Proving Temple's hypothesis for ¹A′, ³A′ and ³A″ in LiHeH⁴⁺ (isosceles triangle with apex angle 45°, R = 1.25 bohr)

Two electrons move in the continuum around fixed nuclei: Li and He are each a distance R from H, at an angle of 45°, where R = 1.25. In atomic units Ĥ = h₁ + h₂ + 1/r₁₂, with h = −∇²/2 − 3/r_Li − 1/r_H − 2/r_He. Energies omit the nuclear repulsion, 6/0.9567 + 2/1.25 + 3/1.25 ≈ 10.272. The point group is Cs, with Li at (0.44, 0, 0), H at (−0.49, −0.83, 0) and He at (−0.42, 0.42, 0). In each of the sectors ¹A′ (totally symmetric), ³A′ and ³A″ (transforming like z), the levels are E₀ ≤ E₁ ≤ …, with each multiplet counted once. How much repulsion must a bound on E₁ keep for Temple's inequality to bound E₀?

Bounds are rounded outwards (lower ones and ρ down, upper ones up). Gaps and widths come from the printed numbers, and the gaps are rounded up.

For a normalized ψ of K symmetrized correlated Gaussians, λ = ⟨Ĥ⟩ is an upper bound and r = (Ĥ − λ)ψ is the residual. If λ < ρ ≤ E₁, then (Ĥ − E₀)(Ĥ − ρ) ≥ 0, which gives Temple's E₀ ≥ λ − ‖r‖²/(ρ − λ). Even with half its kinetic energy, h is certified to stay above −12.5. So with T the electrons' kinetic energy and any s > 0, Ĥ + c ≥ (T + s)/2 for c = 25 + s/2. Dividing the product by Ĥ + c discounts the residual's short wavelengths, and gives the weighted bound E₀ ≥ λ − μ(ρ + c)/(ρ − λ) for a certified μ ≥ 2⟨r|(T + s)⁻¹|r⟩. Both norms are rounded up far enough to cover the rounding of λ.

The states of h below −1.34 are counted by the eigenvalues above 1 of its Birman–Schwinger kernel. Expanding that in 1518 Sturmians, with a bound on the rest, shows that eigenvalue number 15 is at most 0.944, so there are only 14: 10×a′ + 4×a″. Gaussian orbitals |i⟩ approximate those, and 6×a′ + 3×a″ more, marked °, allow for correlation. Bounds on their residuals prove h ≥ Σ eᵢ|i⟩⟨i| − 1.34(1 − P), where P projects on all 23. These are the main ones used below, with their radius about the centre of charge, their mean inverse distance from each kind of centre (which shows where they sit) and their e:

orbital | √⟨r²⟩ | ⟨1/r_Li⟩ | ⟨1/r_H⟩ | ⟨1/r_He⟩ | e
1a′ | 0.658 | 2.79 | 0.85 | 1.32 | −7.591
2a′ | 0.922 | 1.44 | 0.82 | 2.04 | −4.882
3a′ | 1.18 | 0.96 | 1.41 | 0.93 | −3.750
1a″ | 1.26 | 0.99 | 0.72 | 0.89 | −3.286
4a′ | 1.7 | 0.91 | 0.56 | 0.69 | −2.769
6a′ | 1.9 | 0.68 | 0.67 | 0.75 | −2.123
2a″ | 2.0 | 0.64 | 0.54 | 0.63 | −1.931
3a″ | 2.0 | 0.58 | 0.61 | 0.58 | −1.873
9a′ | 2.6 | 0.51 | 0.58 | 0.49 | −1.742
4a″ | 2.7 | 0.51 | 0.42 | 0.48 | −1.627
12a′° | 1.6 | 1.34 | 0.82 | 1.16 | −0.882
5a″° | 1.7 | 1.10 | 0.76 | 0.92 | −0.731
6a″° | 1.7 | 0.91 | 0.73 | 1.01 | −0.718
14a′° | 1.7 | 1.64 | 0.79 | 1.23 | −0.621
15a′° | 1.9 | 1.12 | 0.88 | 1.16 | −0.568
16a′° | 1.9 | 2.09 | 0.64 | 0.93 | −0.123

Without repulsion a configuration has its bare energy, the sum of its e. A state with an electron outside P is only known to lie above −7.591 − 1.34 = −8.931, a ceiling on every bound from these orbitals. Bazley's projection restores part of the repulsion: by Cauchy–Schwarz, 1/r₁₂ is at least the operator that is (Q r₁₂ Q)⁻¹ on a set Q of configurations and 0 elsewhere, so that replacement lowers every level. A bound is set either by an eigenvalue of the matrix inside Q or by something left outside. Q starts from the lowest two configurations. Each later step adds the lowest one outside if that holds the bound down, and otherwise the one that gains most at that step. The first few give a certificate: with their bare energies D on a diagonal and a rounded matrix M ≥ Q r₁₂ Q, completing squares in D + M⁻¹ − x leaves as many negative ones as there are eigenvalues below x. That is done with the exact M⁻¹ and shown rounded, without terms under 0.0005, and rounding M and x can leave it a little below the table's row for the same configurations. The conclusions use each table's last row, and not these short certificates. Each table also shows how far below λ the two bounds on E₀ fall with that ρ, rounded up.

¹A′ has 16·17/2 (a′⊗a′) + 7·8/2 (a″⊗a″) = 164 configurations. With K = 256 (54 s), λ = −13.5499540, ‖r‖² = 0.392, s = 5, c = 27.5 and μ = 8.30×10⁻⁶.

added to Q | its bare energy | ρ set by | ρ | ρ − λ | Temple gap | weighted gap
nothing |  | 1a′ 2a′ | −12.473 | 1.0769540 | 0.364 | 0.0001159
(1a′)² | −7.591 − 7.591 = −15.182 | 1a′ 2a′ | −12.473 | 1.0769540 | 0.364 | 0.0001159
1a′ 2a′ | −7.591 − 4.882 = −12.473 | Q's matrix | −11.361 | 2.1889540 | 0.180 | 0.0000612
1a′ 6a′ | −7.591 − 2.123 = −9.714 | 1a′ 3a′ | −11.341 | 2.2089540 | 0.178 | 0.0000608
1a′ 3a′ | −7.591 − 3.750 = −11.341 | Q's matrix | −11.337 | 2.2129540 | 0.178 | 0.0000607
1a′ 14a′° | −7.591 − 0.621 = −8.212 | Q's matrix | −11.314 | 2.2359540 | 0.176 | 0.0000601
1a′ 12a′° | −7.591 − 0.882 = −8.473 | Q's matrix | −11.291 | 2.2589540 | 0.174 | 0.0000596
all 164 |  | Q's matrix | −11.180 | 2.3699540 | 0.166 | 0.0000572

Dropping the repulsion already gives ρ > λ. For the first three, with x = −11.339:

rows of M | rows of M⁻¹, to four decimals | diagonal of D + M⁻¹ − x
0.763  −0.149  −0.008 | 1.3540  0.2206  0.0297 | −2.4890
−0.149  0.944  −0.220 | 0.2206  1.1232  0.1246 | −0.0108
−0.008  −0.220  1.997 | 0.0297  0.1246  0.5146 | 2.1396

The quadratic form is about −2.489(v₁ − 0.089v₂ − 0.012v₃)² + 2.140(v₃ + 0.059v₂)² + 0.0012v₂². Outside Q nothing is below 1a′ 3a′ at −11.341, so E₁ ≥ −11.341.

³A′ has 16·15/2 (a′⊗a′) + 7·6/2 (a″⊗a″) = 141 configurations. With K = 256 (54 s), λ = −11.553967, ‖r‖² = 0.511, s = 5, c = 27.5 and μ = 1.73×10⁻⁵.

added to Q | its bare energy | ρ set by | ρ | ρ − λ | Temple gap | weighted gap
nothing |  | 1a′ 3a′ | −11.341 | 0.212967 | 2.40 | 0.001313
1a′ 2a′ | −7.591 − 4.882 = −12.473 | 1a′ 3a′ | −11.341 | 0.212967 | 2.40 | 0.001313
1a′ 3a′ | −7.591 − 3.750 = −11.341 | Q's matrix | −10.611 | 0.942967 | 0.542 | 0.000310
1a′ 9a′ | −7.591 − 1.742 = −9.333 | Q's matrix | −10.597 | 0.956967 | 0.534 | 0.000306
1a′ 15a′° | −7.591 − 0.568 = −8.159 | Q's matrix | −10.585 | 0.968967 | 0.528 | 0.000303
3a′ 4a′ | −3.750 − 2.769 = −6.519 | Q's matrix | −10.576 | 0.977967 | 0.523 | 0.000300
3a′ 16a′° | −3.750 − 0.123 = −3.873 | Q's matrix | −10.573 | 0.980967 | 0.521 | 0.000299
all 141 |  | Q's matrix | −10.538 | 1.015967 | 0.503 | 0.000289

Dropping the repulsion already gives ρ > λ. For the first three, with x = −10.599:

rows of M | rows of M⁻¹, to four decimals | diagonal of D + M⁻¹ − x
1.218  −0.021  −0.009 | 0.8213  0.0135  0.0044 | −1.0527
−0.021  1.370  −0.285 | 0.0135  0.7475  0.0834 | 0.0055
−0.009  −0.285  2.557 | 0.0044  0.0834  0.4004 | 1.6664

The quadratic form is about 1.666(v₃ + 0.003v₁ + 0.050v₂)² − 1.053(v₁ − 0.013v₂)² + 0.0015v₂². Outside Q nothing is below 1a′ 4a′ at −10.360, so E₁ ≥ −10.599, against the table's −10.597.

³A″ has 16·7 (a′⊗a″) = 112 configurations. With K = 256 (80 s), λ = −10.054705, ‖r‖² = 0.266, s = 5, c = 27.5 and μ = 3.85×10⁻⁵.

added to Q | its bare energy | ρ set by | ρ | ρ − λ | Temple gap | weighted gap
nothing |  | 1a′ 2a″ | −9.522 | 0.532705 | 0.500 | 0.001300
1a′ 1a″ | −7.591 − 3.286 = −10.877 | 1a′ 2a″ | −9.522 | 0.532705 | 0.500 | 0.001300
1a′ 2a″ | −7.591 − 1.931 = −9.522 | 1a′ 3a″ | −9.464 | 0.590705 | 0.451 | 0.001176
1a′ 3a″ | −7.591 − 1.873 = −9.464 | 1a′ 4a″ | −9.218 | 0.836705 | 0.318 | 0.000842
1a′ 4a″ | −7.591 − 1.627 = −9.218 | Q's matrix | −9.004 | 1.050705 | 0.254 | 0.000678
1a′ 5a″° | −7.591 − 0.731 = −8.322 | Q's matrix | −8.986 | 1.068705 | 0.249 | 0.000667
1a′ 6a″° | −7.591 − 0.718 = −8.309 | Q's matrix | −8.977 | 1.077705 | 0.247 | 0.000662
all 112 |  | Q's matrix | −8.969 | 1.085705 | 0.246 | 0.000658

Dropping the repulsion already gives ρ > λ. For the first three, with x = −9.004:

rows of M | rows of M⁻¹, to four decimals | diagonal of D + M⁻¹ − x
1.366  −0.109  −0.057 | 0.7362  0.0411  0.0204 | −1.1368
−0.109  1.942  0.018 | 0.0411  0.5173  −0.0034 | −0.0007
−0.057  0.018  2.025 | 0.0204  −0.0034  0.4944 | 0.0344

The quadratic form is about −1.137(v₁ − 0.036v₂ − 0.018v₃)² + 0.0348(v₃ − 0.078v₂)² + 0.0006v₂². Outside Q nothing is below 1a′ 4a″ at −9.218, so E₁ ≥ −9.218.

Below, E₀ is enclosed by λ and the smallest gap. Separate Ritz calculations bound E₁ from above. The width of E₀'s enclosure is given relative to the ionization energy (the ion's ground energy, from a separate trial function, less this level's upper bound: −7.590 + 13.549 = 5.959 for ¹A′, −7.590 + 11.553 = 3.963 for ³A′, −7.590 + 10.054 = 2.464 for ³A″).

sector | leading configurations of E₀ → E₁ (uncertified) | E₀ | width | E₁ | E₁ − E₀
¹A′ | (1a′)² (97%) → 1a′ 2a′ (95%) | [−13.5500112, −13.5499540] | 0.00096% | [−11.18, −11.076] | [2.369, 2.475]
³A′ | 1a′ 2a′ (over 99%) → 1a′ 3a′ (98%) | [−11.554256, −11.553967] | 0.0073% | [−10.538, −10.521] | [1.015, 1.034]
³A″ | 1a′ 1a″ (98%) → 1a′ 2a″ (97%) | [−10.055363, −10.054705] | 0.027% | [−8.969, −8.923] | [1.085, 1.133]

The second Ritz value of ψ's Gaussians, −11.073 in ¹A′, −10.492 in ³A′ and −8.863 in ³A″, is above E₁ and would be a false ρ. The lowest triplet is ³A′, as the same methods give ³A″ ≥ −10.055363.